Ground-state bootstrap of coupled anharmonic modes

On the whole of ℝ², with ħ = 1, H = ½(p_x² + p_y²) + V and
  V = x⁴ − y² + 0.5y⁴ − x²y².
Bound the ground energy E₀ on both sides.

Bounds, including derived ones, are rounded outwards (lower ones down, upper ones up). Widths, growth factors and percentages come from the printed numbers, and keep two significant digits.

The ground state is invariant under y → −y and x → −x. The partial derivatives of V are
  V_x = 4x³ − 2xy²
  V_y = −2x²y + 2y³ − 2y
Stationarity, ⟨[H, O]⟩ = 0, gives
  O = xp_x: ⟨p_x²⟩ = 4⟨x⁴⟩ − 2⟨x²y²⟩
  O = yp_y: ⟨p_y²⟩ = −2⟨x²y²⟩ + 2⟨y⁴⟩ − 2⟨y²⟩
So E₀ = ⟨ε⟩, with ε = 3x⁴ − 3x²y² + 1.5y⁴ − 2y².

Every state has ⟨O†O⟩ ≥ 0, and the ground state also has ⟨O†[H, O]⟩ ≥ 0, as O cannot lower its energy. For O = ∂_x + W, with a polynomial W, these are ⟨P⟩ ≥ 0 and ⟨N⟩ ≥ 0, where
  P = xV_x + W² − W_x, N = ½V_xx − 2WV_x + 0.5|∇W|², and likewise in the other variables.

From below:
  O = ∂_x + 0.4x: P₁ = 4x⁴ − 2x²y² + 0.16x² − 0.4
  O = ∂_y + 0.2y: P₂ = −2x²y² + 2y⁴ − 1.96y² − 0.2
  ε − 0.5P₁ − 0.5P₂ = x⁴ − x²y² + 0.5y⁴ − 0.08x² − 1.02y² + 0.3
This equals −0.9 + vᵀGv, where the positive pivots of G's Gaussian elimination show that it is a sum of squares:
  v = (y², x², 1), G = [0.5, −0.5, −0.51; −0.5, 1, −0.04; −0.51, −0.04, 1.2], pivots ≈ 0.50, 0.50, 0.075
Hence E₀ ≥ −0.9.

From above:
  O = ∂_x + 3.6x: N₃ = −28.8x⁴ + 14.4x²y² + 6x² − y² + 6.48
  O = ∂_y + 2.7y: N₄ = 10.8x²y² − 10.8y⁴ − x² + 13.8y² + 2.645
  −ε − 0.116N₃ − 0.142N₄ = 0.3408x⁴ − 0.204x²y² + 0.0336y⁴ − 0.554x² + 0.1564y² − 1.12727
This equals −1.4 + vᵀGv:
  v = (y², x², 1), G = [0.0336, −0.102, 0.0782; −0.102, 0.3408, −0.277; 0.0782, −0.277, 0.27273], pivots ≈ 0.034, 0.031, 0.040
Hence E₀ ≤ 1.4.

From below:
  O = ∂_x + 0.964x + 0.637x³ − 0.452xy²: P₅ = 0.405769x⁶ − 0.575848x⁴y² + 0.204304x²y⁴ + 5.228136x⁴ − 2.871456x²y² − 0.981704x² + 0.452y² − 0.964
  O = ∂_x + 1.03x + 0.612x³ − 0.475xy²: N₆ = −4.896x⁶ + 6.248x⁴y² − 1.9x²y⁴ − 6.554552x⁴ + 3.69915x²y² + 0.1128125y⁴ + 7.89108x² − 1.48925y² + 0.53045
  O = ∂_y − 0.368y − 0.432x²y + 0.529y³: P₇ = 0.186624x⁴y² − 0.457056x²y⁴ + 0.279841y⁶ − 1.682048x²y² + 1.610656y⁴ + 0.432x² − 3.451576y² + 0.368
  O = ∂_y − 0.564y − 0.258x²y + 0.555y³: N₈ = −1.032x⁴y² + 3.252x²y⁴ − 2.22y⁶ + 0.033282x⁴ − 3.584442x²y² + 5.8621125y⁴ − 0.854488x² − 0.19506y² − 0.840952
  ε − 0.64P₅ − 0.0532N₆ − 0.636P₇ − 0.0802N₈ = 0.00077504x⁶ + 0.000222656x⁴y² + 0.000202656x²y⁴ + 0.000065124y⁶ + 0.00002591x⁴ − 0.0018081636x²y² − 0.0005202635y⁴ + 0.0022630416x² + 0.000794248y² + 0.4221364104
This equals 0.418 + Σ vᵀGv:
  v = (y², x², 1), G = [0.0001797365, −0.0003140818, −0.000602876; −0.0003140818, 0.00154591, 0.0004815208; −0.000602876, 0.0004815208, 0.0041364104], pivots ≈ 1.8×10⁻⁴, 0.0010, 0.0018
  v = (x³, x), G = [0.00077504, −0.00076; −0.00076, 0.0013], pivots ≈ 7.8×10⁻⁴, 5.5×10⁻⁴
  v = (y³, x²y, y), G = [0.000065124, 0.000101328, −0.00035; 0.000101328, 0.000222656, −0.00059; −0.00035, −0.00059, 0.002], pivots ≈ 6.5×10⁻⁵, 6.5×10⁻⁵, 8.7×10⁻⁵
Hence E₀ ≥ 0.418.

Give weight 1 to x and y and weight 2 to each momentum. Both conditions, for all O up to a total weight, and stationarity, for products of two such O, form a semidefinite program in the moments. Its least and greatest ⟨H⟩ bound E₀, and its duals are checked exactly. The width between the bounds is relative to the zero-point energy, E₀ − min V ≈ 1.49.

constraints | free moments | lower | upper | width | seconds
⟨V⟩ with position moments only | 5 | −1.0001 | none | — | 0.02
weight 2, without ⟨O†[H, O]⟩ ≥ 0 | 5 | −0.83 | none | — | 0.02
weight 2 (8 operators) | 5 | −0.83 | 1.36 | 1.5 | 0.04
weight 3 (16 operators) | 10 | 0.436 | 0.84 | 0.27 | 0.05
weight 4 (30 operators) | 16 | 0.4851 | 0.61 | 0.084 | 0.1
weight 5 (50 operators) | 25 | 0.487754 | 0.4920 | 0.0028 | 0.3
weight 6 (80 operators) | 35 | 0.4878305 | 0.487893 | 4.2×10⁻⁵ | 0.7
weight 7 (120 operators) | 49 | 0.48783304 | 0.48783360 | 3.8×10⁻⁷ | 2
weight 8 (175 operators) | 64 | 0.48783307 | 0.48783308 | 6.7×10⁻⁹ | 7

Trial states give E₀ ≤ 0.521 (Hartree product) and E₀ ≤ 0.48783308 (44 oscillator states a variable). The bootstrap's upper bound passes the first at weight 5.

With constraints left out at weight 5, each bound's distance from the opposite end of the best interval, [0.48783307, 0.48783308], grows by the factor in brackets:

restriction | lower | upper
no product of two momenta | 0.4862 (×21) | 0.60 (×27)
no O above weight 2 mixes variables | 0.466 (×280) | 0.74 (×61)
⟨O†O⟩ only without momenta | 0.477 (×140) | 0.543 (×13)
⟨O†[H, O]⟩ ≥ 0 only to weight 4, stationarity kept | 0.4851 (×35) | 0.61 (×29)
no O of weight 5 acts on y | 0.4855 (×30) | 0.60 (×27)

The same constraints bound other means. The further columns are uncertified.

mean of | certified at weight 5 | a loose optimum at weight 2, without ⟨O†[H, O]⟩ ≥ 0 | Hartree product state
x² | [0.38697, 0.38768] | 1.13 | 0.36
y² | [0.8433, 0.8461] | 2.15 | 0.79
x²y² | [0.4118, 0.4141] | 2.42 | 0.28
x⁴ | [0.3884, 0.3896] | 1.27 | 0.33
p_x² | [0.73006, 0.73090] | 0.22 | 0.74

The covariance of x² and y² is in [0.0837, 0.0878], so they are correlated. O = y + 0.06x²y − 0.1y³ has zero mean, ⟨O[H, O]⟩ ≤ 0.3339 and ⟨O²⟩ ≥ 0.6213, so E₁ − E₀ ≤ 0.538 (diagonalization gives 0.526). A Gaussian with variances 0.31 and 0.57 gives E₀ ≤ 0.652, above the best upper bound by 11% of the zero-point energy.